Anticommutation bounds for the XY model in a field on a ring of 7 with second-neighbour bonds

With Pauli matrices X, Y, Z on 7 sites, H is the sum of
4XᵢXⱼ + YᵢYⱼ on i–j = 1–2, 1–3, 1–6, 1–7, 2–3, 2–4, 2–7, 3–4, 3–5, 4–5, 4–6, 5–6, 5–7, 6–7
−Zᵢ on every site
Bound its lowest eigenvalue E₀.

Bounds, including those on the stars' eigenvalues, are rounded outwards (lower ones down, upper ones up). Percentages come from the printed bounds.

The 35 terms alone give E₀ ≥ −14×4 − 21×1 = −77. If strings P anticommute in pairs, (Σ cP)² = Σ c². Split H into such groups, and add up their minima:
  4X₁X₂ + Y₂Y₇ ≥ −√17
  Y₁Y₂ + 4X₂X₇ − Z₂ ≥ −√18
  4X₁X₃ + Y₁Y₇ − Z₁ ≥ −√18
  Y₁Y₃ + 4X₁X₆ ≥ −√17
  Y₁Y₆ + 4X₄X₆ ≥ −√17
  4X₁X₇ + Y₅Y₇ − Z₇ ≥ −√18
  4X₂X₃ + Y₂Y₄ ≥ −√17
  Y₂Y₃ + 4X₂X₄ ≥ −√17
  4X₃X₄ + Y₃Y₅ − Z₃ ≥ −√18
  Y₃Y₄ + 4X₄X₅ − Z₄ ≥ −√18
  4X₃X₅ + Y₄Y₅ ≥ −√17
  Y₄Y₆ + 4X₆X₇ ≥ −√17
  4X₅X₆ + Y₆Y₇ − Z₆ ≥ −√18
  Y₅Y₆ + 4X₅X₇ − Z₅ ≥ −√18
So E₀ ≥ −7×√17 − 7×√18 ≥ −58.561.

Halving some terms between two groups does better:
  4X₁X₂ + Y₁Y₇ − 0.5Z₁ ≥ −√17.25
  Y₁Y₂ + 4X₂X₃ − 0.5Z₂ ≥ −√17.25
  4X₁X₃ + Y₃Y₅ − 0.5Z₃ ≥ −√17.25
  Y₁Y₃ + 4X₁X₇ − 0.5Z₁ ≥ −√17.25
  4X₁X₆ + Y₅Y₆ − 0.5Z₆ ≥ −√17.25
  Y₁Y₆ + 4X₅X₆ − 0.5Z₆ ≥ −√17.25
  Y₂Y₃ + 4X₂X₄ − 0.5Z₂ ≥ −√17.25
  Y₂Y₄ + 4X₄X₆ − 0.5Z₄ ≥ −√17.25
  4X₂X₇ + Y₆Y₇ − 0.5Z₇ ≥ −√17.25
  Y₂Y₇ + 4X₆X₇ − 0.5Z₇ ≥ −√17.25
  4X₃X₄ + Y₄Y₆ − 0.5Z₄ ≥ −√17.25
  Y₃Y₄ + 4X₃X₅ − 0.5Z₃ ≥ −√17.25
  4X₄X₅ + Y₅Y₇ − 0.5Z₅ ≥ −√17.25
  Y₄Y₅ + 4X₅X₇ − 0.5Z₅ ≥ −√17.25
So E₀ ≥ −14×√17.25 ≥ −58.147.

Or split H into stars, each with the field on a site and half of each of its bonds. Their lowest eigenvalues are at least −8.146 for {1…7}, so E₀ ≥ −57.022.

From above, take a stabilizer state with X₁X₃ = Y₁Y₃ = X₂X₄ = X₂X₇ = X₄X₅ = X₄X₆ = −1. Then X₅X₇ = X₂X₄·X₂X₇·X₄X₅ = −1, X₆X₇ = X₂X₄·X₂X₇·X₄X₆ = −1 and X₅X₆ = X₄X₅·X₄X₆ = +1 (frustrated). The other 26 terms average 0, as each anticommutes with one of these (X₁X₂ with Y₁Y₃, Y₁Y₂ with X₁X₃, X₁X₆ with Y₁Y₃, Y₁Y₆ with X₁X₃, X₁X₇ with Y₁Y₃, Y₁Y₇ with X₁X₃, X₂X₃ with Y₁Y₃, Y₂Y₃ with X₁X₃, …). So E₀ ≤ −7×4 − 1 + 4 = −25.

Diagonalization certifies −27.12300 ≤ E₀ ≤ −27.12299. Relative to that upper bound, the groups are 114% off, the stars 110% and the stabilizer state 7.8%. A moment bound minimizes ⟨H⟩ requiring only ⟨O†O⟩ ≥ 0, for O in the span of 1 and:
  the 21 single Paulis (10 moments after symmetry): E₀ ≥ −39.323, 45% off
  the 35 terms, knowing only which anticommute (Lovász): E₀ ≥ −58.147, 114% off
  the terms, with their true products (38 moments): E₀ ≥ −30.190, 11% off
  + all strings on a site or bond (98 moments, 0.2 s): E₀ ≥ −27.701, 2.1% off
  + products of touching terms (169 moments, 1 s): E₀ ≥ −27.159, 0.13% off
  + products of any two terms (300 moments, 22 s): E₀ ≥ −27.1230, <0.001% off

Uncertified means of each type of term:
term | Lovász | last relaxation | a ground state
XX | −0.963 | −0.415 | −0.415
YY | −0.241 | −0.220 | −0.219
Z | 0.120 | 0.118 | 0.118